Lower bounds from smaller clusters, for charges (−1, +4, −1, −2) of masses (5, 1.5, 1.5, 1)

Four point charges move in continuous three-dimensional space, with H = Σ pᵢ²/2mᵢ + Σᵢ<ⱼ qᵢqⱼ/rᵢⱼ and ħ = 1. Particles 1 to 4 have charges −1, +4, −1, −2 and masses 5, 1.5, 1.5, 1. E is the bottom of the spectrum, at zero total momentum. Labels such as 12 name groups of particles. Bound E by splitting H.

Bounds are rounded outwards (lower ones down, upper ones up), with each ν in the sums over pairs rounded down. Gaps, and percentages of them, come from the printed numbers.

If H is split into pieces, E is at least the sum of their ground energies. An attraction −g/r with kinetic energy νk²/2, where the momentum k is conjugate to the separation, has the ground energy −g²/(2ν). An isolated pair has ν = 1/mᵢ + 1/mⱼ:
attracting pairs | g | ν | energy alone
12 | 4 | 13/15 | −9.231
23 | 4 | 4/3 | −6
24 | 8 | 5/3 | −19.2

Drop the repulsions (13, 14, 34) and divide each particle's kinetic energy equally among its attractions. Rounded down, the pairs get ν₁₂ = 0.4222; ν₂₃ = 8/9; ν₂₄ = 11/9, so E ≥ −½[16/0.4222 + 16/(8/9) + 64/(11/9)] ≥ −54.131. Better, particle 2 gives 0.63 to 12 and 0.37 to 24. Then ν₁₂ = 0.62; ν₂₃ = 2/3; ν₂₄ = 1.246, and E ≥ −½[16/0.62 + 16/(2/3) + 64/1.246] ≥ −50.586.

At zero total momentum p₁ can be eliminated, and any combination Σcₙpₙ with cⱼ − cᵢ = 1 (and c₁ = 0) is conjugate to the separation of i and j. A semidefinite program picks
k₁₂ = p₂ + 0.53p₃ + 0.68p₄, ν₁₂ = 0.711
k₂₃ = −0.21p₂ + 0.79p₃ − 0.07p₄, ν₂₃ = 1.065
k₂₄ = −0.26p₂ + 0.74p₄, ν₂₄ = 1.569
To three decimals, Σνk² is 0.864p₂² + 0.864p₃² + 1.193p₄² + 0.4p₂·p₃ + 0.395p₂·p₄ + 0.395p₃·p₄, and twice the kinetic energy is 0.867p₂² + 0.867p₃² + 1.2p₄² + 0.4p₂·p₃ + 0.4p₂·p₄ + 0.4p₃·p₄. Unrounded, the latter minus the former is positive semidefinite. So E ≥ −½[16/0.711 + 16/1.065 + 64/1.569] ≥ −39.159.

A triple can also keep part of a repulsion. Each takes a positive part of the kinetic form, which fixes its three ν (rounded here, with their shares of the isolated values; the rest of each is spent in triples that lack that pair). Its energy is at least inf (hφ)/φ for its Hamiltonian h and any φ > 0 (Barta). Here log φ is a polynomial of 255 terms in compactified distances, and Bernstein expansions verify the infimum. With optimized shares:
123: potential −1.16/r₁₂ − 1.44/r₂₃ + 1/r₁₃, with ν₁₂ = 0.2645 (31%), ν₂₃ = 0.4861 (36%), ν₁₃ = 0.1983 (23%). Its pair 12 alone would have −2.544, and the triple is above −3.0439.
124: potential −2.84/r₁₂ − 5.2/r₂₄ + 2/r₁₄, with ν₁₂ = 0.5730 (66%), ν₂₄ = 1.0724 (64%), ν₁₄ = 0.6370 (53%). Its pair 24 alone would have −12.61, and the triple is above −14.7692.
234: potential −2.56/r₂₃ − 2.8/r₂₄ + 2/r₃₄, with ν₂₃ = 0.7095 (53%), ν₂₄ = 0.5873 (35%), ν₃₄ = 0.6614 (40%). Its pair 24 alone would have −6.675, and the triple is above −7.3101.
So E ≥ −3.0439 − 14.7692 − 7.3101 ≥ −25.124.

From above, 200 correlated Gaussians give E ≤ −24.651, in ball arithmetic. Relative to that energy:
pieces | E ≥ | gap | seconds
pairs, equal shares | −54.131 | 120% | –
pairs, tuned shares | −50.586 | 105% | –
pairs, mixed momenta | −39.159 | 59% | 0.03
triples | −25.124 | 1.9% | 52
Thus −25.124 ≤ E ≤ −24.651, from the row for triples. Triples close 97% of the gap that pairs leave.

The rest is uncertified. The triples' own trial energies add up to −24.991, so up to about 28% of their gap comes from bounding them, and the rest from the splitting. With the repulsions dropped, the best triples would give about −38.6. In the Gaussian state the repulsion is 1.55 (13), 5.56 (14) and 2.98 (34), or 70% of the pairs' gap of 14.508. Each triple's mean in that state exceeds its bound. The last column is the loss, relative to |E|, of the best splitting without that triple and its copies.
triple | mean | excess, over all copies | loss without it
123 | −2.9322 | 0.1117 | 8.1%
124 | −14.6276 | 0.1416 | 27%
234 | −7.0919 | 0.2182 | 16%

The relaxations' optimal ⟨1/r⟩, beside the Gaussian state's:
pairs | coupling | pairs' optimum | triples' optimum | Gaussians
12 | −4 | 5.63 | 4.1 | 4.13
13 | +1 | dropped | 1.6 | 1.55
14 | +2 | dropped | 2.7 | 2.78
23 | −4 | 3.76 | 2.0 | 1.78
24 | −8 | 5.10 | 4.4 | 4.47
34 | +2 | dropped | 1.5 | 1.49